Is there a gap in a weighted Motzkin chain?

Each site of an infinite chain has the states |0⟩, |u⟩, |d⟩, and H = Σhᵢ, where hᵢ acts on 2 consecutive sites as P₁ + P₂ + P₃ + P₄, with orthogonal projectors on
P₁: |0u⟩ − 4|u0⟩
P₂: |d0⟩ − 4|0d⟩
P₃: |00⟩ − |ud⟩
P₄: |du⟩
Bound Δ, the infimum of the positive spectrum over all finite defects and domain walls between zero-energy states.

All bounds are rounded outwards (lower ones down, upper ones up). The percentage width comes from the printed bounds.

The moves conserve the count N(u) − N(d). Up to period 3, the repeating patterns on which no term acts are u and d.

Upper bounds. H maps a finite defect in such patterns only to other shapes and positions of it, and any positive level among these is at least Δ (z is the Bloch phase per step, tried at ±1). A search of hundreds of defects for low levels gave these examples:
- …ddd uuu… cannot move. On it H = 1.
- …uuu 0 uuu… only hops, in steps of 1. On it 17H = 17 − 4z − 4z⁻¹. At z = 1 this is 9/17.
- …ddd 0 uuu… reaches more than 1000 shapes. Keeping 3, 10, 40, 200, 1000 of them, always adding the narrowest neighbour (widths up to 2, 6, 21, 101, 501), and minimizing ⟨H²⟩/⟨H⟩, which ignores zero modes, gives Δ ≤ 0.0864, 0.05972, 0.05972, 0.05972, 0.05972.

On 3 sites, h₁+h₂ splits the strings on which it acts into connected classes:
000 0ud u0d ud0: [[34,−17,0,−17], [−17,19,−8,0], [0,−8,64,−8], [−17,0,−8,19]]/34, eigenvalues 0, 19/34, 49/34, 2
00u 0u0 u00 uud udu (and 1 more with this spectrum): [[19,−8,0,0,−17], [−8,34,−8,0,0], [0,−8,49,−17,0], [0,0,−17,17,0], [−17,0,0,0,51]]/34, characteristic polynomial (x − 1)(289x⁴ − 1156x³ + 1429x² − 546x + 64), eigenvalues 0.246, 0.302, 1, 1.70, …
0uu u0u uu0 (and 1 more with this spectrum): [[1,−4,0], [−4,17,−4], [0,−4,16]]/17, eigenvalues 0, 13/17, 21/17
0du d0u du0: [[33,−4,0], [−4,2,−4], [0,−4,33]]/17, eigenvalues 1/17, 33/17, 2
duu (and 1 more with this spectrum): 1

Lower bounds. Let εₘ be the least nonzero level of m consecutive terms with open ends. Terms more than 1 apart commute, so their products are ≥ 0, and ‖h‖ ≤ 1. Squaring the block and adding its translates, as Knabe did, then gives Δ ≥ (mεₘ − 1)/(m − 1), which no length below makes positive. More flexibly, a semidefinite program makes Σᵢⱼhᵢhⱼ/(m − |i − j|) − γΣhᵢ/m + Y⊗1 − 1⊗Y ≥ 0 on the block, where Y acts on the excited states of m − 1 terms, within each class of strings that they connect. Over all translates Y cancels and only distant products are missing, so H² ≥ γH and Δ ≥ γ.
m | largest matrix | εₘ ≥ | in the class of | unknowns in Y | γ | seconds
2 | 5 | 1/17 | 0du | 4 | fails (≈ −0.68) | 0.02
3 | 12 | 0.0592 | 0duu | 50 | fails (≈ −0.10) | 0.03
4 | 30 | 0.0592 | 0duuu | 371 | 0.0553 | 0.1
5 | 76 | 0.0592 | 0duuuu | 2625 | 0.05956 | 3
6 | 196 | 0.0592 | 0duuuuu | – | not run | 0.1

What mattered at m = 4. Each version of that inequality is limited by a worst block state (uncertified), whose products at distance 0, 1, … add up to about the best γ, in units of its energy.
version | % of its energy in the leading parts of h | products by distance | γ
Y = 0 | P₄: 51, P₁: 25, P₂: 25 (100% in all before rounding) | 1.000, −1.260, 0.010, 0.0001 | none
no products beyond distance 1 | P₃: 51, P₄: 43, P₁: 3, P₂: 3 | 1.000, −1.218 | none
full | P₄: 50, P₁: 25, P₂: 25 | 1.0000, −0.9554, 0.0107, 0.0001 | 0.0553

So 0.05956 ≤ Δ ≤ 0.05972, a width of 0.27% of the upper bound.